The low levels of He₆H¹²⁺ as a piece of the triangular lattice

Nuclei 1–7, of charges 2, 2, 2, 2, 1, 2, 2, are fixed in the xy plane at (0,0), (0,4), (1,1), (1,3), (2,2), (4,2) and (6,2), with x in units of 0.5 and y in units of 0.5√3. An electron in ℝ³, at distances r₁, …, r₇ from them, has H = −½Δ − 2/r₁ − 2/r₂ − 2/r₃ − 2/r₄ − 1/r₅ − 2/r₆ − 2/r₇ in atomic units. Which levels lie below −5.95125, and in what order?

Bounds are rounded outwards (lower ones down, upper ones up). Gaps come from the printed bounds.

The point group D₃h makes the sites within {1,2,7} and {3,4,6} equivalent. Its 6 symmetry sectors are named here by a function that belongs to each, about the centroid, (s) being the invariant one and φ the azimuth; (x,y) and (xz) are 2-fold. The second level of (s) is called 2(s). One s orbital on each of the 7 sites spans 3×(s) and 2×(x,y), and the 21 p orbitals span 2×(s), 5×(x,y), 3×(z), 2×(xz) and 2×(sin 3φ).

The table gives the distances Rᵢⱼ and, from their unrounded values, the potential of the other charges Zⱼ and ⟨H⟩ (rounded up) in each nucleus's own 1s orbital.
site | to 1 | to 2 | to 3 | to 4 | to 5 | to 6 | to 7 | Σ Zⱼ/Rᵢⱼ | 1s energy
1 | 0 | 3.46 | 1 | 2.65 | 2 | 2.65 | 3.46 | 5.17 | −7.05
3 | 1 | 2.65 | 0 | 1.73 | 1 | 1.73 | 2.65 | 6.82 | −8.64
5 | 2 | 2 | 1 | 1 | 0 | 1 | 2 | 9.00 | −7.71

By Birman–Schwinger, the levels below −(3.45)²/2 are as many as the eigenvalues above 3.45 of Σ ZᵢPᵢₙ/n, where Zᵢ is site i's charge and Pᵢₙ projects on its shell n of Sturmians (hydrogen orbitals with exponent 3.45) in the inner product of −½Δ + 5.95125. Past shell N, replacing 1/n by 0 can only lower that count, and by 1/(N+1) only raise it. The larger count is finite once 13/(N+1) < 3.45, from N = 3 on. Interval arithmetic gives these numbers of levels in each sector, and of states in all:
N | (s) | (x,y) | (z) | others | states | time
2 | ≥0 | ≥0 | ≥0 | ≥0 | ≥0 | 5 ms
3 | 1–9 | 0–10 | 0–4 | 0–7 | 1–44 | 20 ms
4 | 1–4 | 1–3 | 0–1 | 0–2 | 3–14 | 30 ms
6 | 1–3 | 1–2 | 0–1 | 0 | 3–8 | 50 ms
8 | 2 | 2 | 1 | 0 | 7 | 0.1 s
So exactly 7 states, not counting spin, lie below −5.95125.

Moving the exponent from 3.45 until a count changes encloses each level E.
level | N=4 (80 ms) | N=8 (0.2 s) | N=13 (3.1 s) | functions | last gap/(−E)
1(s) | [−10.5, −7.5] | [−9.45, −9.26] | [−9.399, −9.361] | 606 | 0.4%
2(s) | [−9.33, −4.51] | [−7.36, −6.82] | [−7.221, −7.134] | 606 | 1%
1(x,y) | [−10.2, −6.0] | [−8.61, −8.21] | [−8.511, −8.439] | 1060 | 0.9%
2(x,y) | [−9.07, −3.97] | [−6.65, −5.98] | [−6.44, −6.31] | 1060 | 2%
1(z) | [−6.73, −4.69] | [−6.250, −6.191] | [−6.2408, −6.2370] | 489 | 0.06%
Of 8 pairs of levels in different sectors, these columns order 1, 7 and 8. N = 13 proves 1(s) < 1(x,y) < 2(s) < 2(x,y) < 1(z).

The first excitation, to 1(x,y), costs between 0.850 and 0.960.

With all lengths times 0.5, N = 13 gives 1(s) in [−16.091, −16.075], 1(x,y) in [−12.904, −12.870], 2(s) in [−9.764, −9.723], 2(x,y) in [−8.402, −8.380] and 1(z) in [−9.6434, −9.6414]. So on the way 2(x,y) crosses 1(z).